The ground-state spin of Cr₉ as a triangle of triangles

All 9 sites are Cr³⁺ (s = 3/2). H = Σ J Sᵢ·Sⱼ over 12 bonds (model values, cm⁻¹):
J = 10 on 1–2, 2–3, 4–5, 5–6, 7–8, 8–9
J = 8 on 1–9, 3–4, 6–7
J = 6 on 1–3, 4–6, 7–9
Without diagonalizing, which total spin from 1/2 to 27/2 has the least energy E(S)? M is the total Sᶻ.

Bounds are rounded outwards (lower ones down, upper ones up). Differences and the percentage come from the printed bounds.

Lieb–Mattis fails on the loop 1–2–3–1, with its 3 antiferromagnetic bonds. A best collinear state turns 2, 4, 6, 9 down and frustrates 1–3, 4–6, 7–8, for an energy −229.5 + 2×49.5 = −130.5 and |M| = 3/2.

S(A) sums the spins on the sites A, and a ⊗ b → c gives the sizes of two spins and of their sum. In a coupled state Sᵢ acts as gᵢS(A) (projection theorem), with g = 1 at first. Joining A to B adds the energy K times the product S(A)·S(B), where K = Σ J gᵢgⱼ over the bonds between them:
  Align S(2,9) to 3: g = 1/2.
  Align S(3,5) to 3: g = 1/2.
  S(3,5) with S₄, 3 ⊗ 3/2 → 3/2: product (3.75 − 12 − 3.75)/2 = −6, K = 8×(1/2) + 10×(1/2) = 9, energy −54; g scales by (12 − 6)/3.75 = 8/5 and −3/5.
  S(3,4,5) with S₇, 3/2 ⊗ 3/2 → 3: product (12 − 3.75 − 3.75)/2 = 2.25, K = 0, energy 0; g scales by 1/2 and 1/2.
  S₁ with S(2,9), 3/2 ⊗ 3 → 3/2: product (3.75 − 3.75 − 12)/2 = −6, K = 10×(1/2) + 8×(1/2) = 9, energy −54; g scales by (3.75 − 6)/3.75 = −3/5 and 8/5.
  S(3,4,5,7) with S₆, 3 ⊗ 3/2 → 3/2: product (3.75 − 12 − 3.75)/2 = −6, K = 6×(−3/10) + 10×(2/5) + 8×(1/2) = 6.2, energy −37.2; g scales by (12 − 6)/3.75 = 8/5 and −3/5.
  S(1,2,9) with S(3…7), 3/2 ⊗ 3/2 → 2: product (6 − 3.75 − 3.75)/2 = −0.75, K = 6×(−3/5)×(16/25) + 10×(16/25)×(4/5) + 6×(4/5)×(4/5) = 6.656, energy −4.992; g scales by 1/2 and 1/2.
  S(1…7,9) with S₈, 2 ⊗ 3/2 → 1/2: product (0.75 − 6 − 3.75)/2 = −4.5, K = 2×10×(2/5) = 8, energy −36.
So min E ≤ −2×54 − 37.2 − 4.992 − 36 = −186.192, with S = 1/2. A matrix-product state certifies E(1/2) ≤ −205.97. Any sector with a lower bound above that is out.

Split H − 25M into solvable pieces, whose minima add up to a lower bound. M′ is a piece's own M:
  4 S₁·S₂ − 8M′ is least at 3/2 ⊗ 3/2 → 1: 4×(−2.75) − 8×1 = −19; likewise S₂·S₃, S₄·S₅, S₅·S₆, S₇·S₈ and S₈·S₉
  8 S₁·S₉ − 8M′ is least at 3/2 ⊗ 3/2 → 0: 8×(−3.75) − 8×0 = −30; likewise S₃·S₄ and S₆·S₇
  3 S(1,2,3)² − 9M′ is least at spin 1/2: 3×0.75 − 9×(1/2) = −2.25; likewise S(4,5,6)² and S(7,8,9)²
Bonds in several pieces get their full J: 6 + 4 = 10 on 1–2 (and bonds equivalent by symmetry). The pieces' fields total 9 + 2×8 = 25 on every site. Subtract the squares' s(s+1) terms, 101.25. The sum is −6×19 − 3×30 − 3×2.25 − 101.25 = −312, so at M = S, E(S) ≥ −312 + 25S. That reaches −205.97 at S ≈ 4.24, and excludes S ≥ 9/2.

A moment bound minimizes ⟨H⟩ requiring only ⟨O†O⟩ ≥ 0 for spin polynomials O of a given degree (at degree 3, scalars and vectors on connected sites), and that S² acts as S(S+1) in the moments used. Optimality adds two facts about a sector's lowest state: ⟨[H, Sᵢ·Sⱼ×Sₖ]⟩ = 0, and ⟨[O, [H, O]]⟩ ≥ 0 for O = Σ c Sᵢ·Sⱼ. Certified bounds on E(S) (costs are for S = 1/2), with a dash where one wasn't run:
S | multiplets | degree 1 (8 moments, <0.1 s) ≥ | degree 2 (132, 0.1 s) ≥ | + optimality (132, 0.2 s) ≥ | + degree 3 (446, 0.6 s) ≥ | trial ≤
1/2 | 2400 | −249.69 | −209.74 | −209.10 | −207.55 | −205.97
3/2 | 4269 | −243.44 | −203.18 | −202.56 | −200.86 | −199.21
5/2 | 5256 | −233.03 | −192.09 | – | – | –
7/2 | 5300 | −218.44 | −176.47 | – | – | –
The spins not listed are already excluded.

Degree 1 removes none; degree 2 removes S = 3/2, 5/2 and 7/2. E(1/2) is enclosed to 1.58 cm⁻¹ (0.77% of 205.97). So the ground state has S = 1/2, and not the collinear 3/2. The lowest level of another spin lies between −200.86 + 205.97 = 5.11 and −199.21 + 207.55 = 8.34 cm⁻¹ higher.

Uncertified, symmetrized ⟨Sᵢ·Sⱼ⟩ at S = 1/2 in the last relaxation (trial state in brackets), for one bond of each symmetry class: −2.55 (−2.53) on 1–2, 0.87 (0.91) on 1–3, −2.92 (−2.94) on 1–9.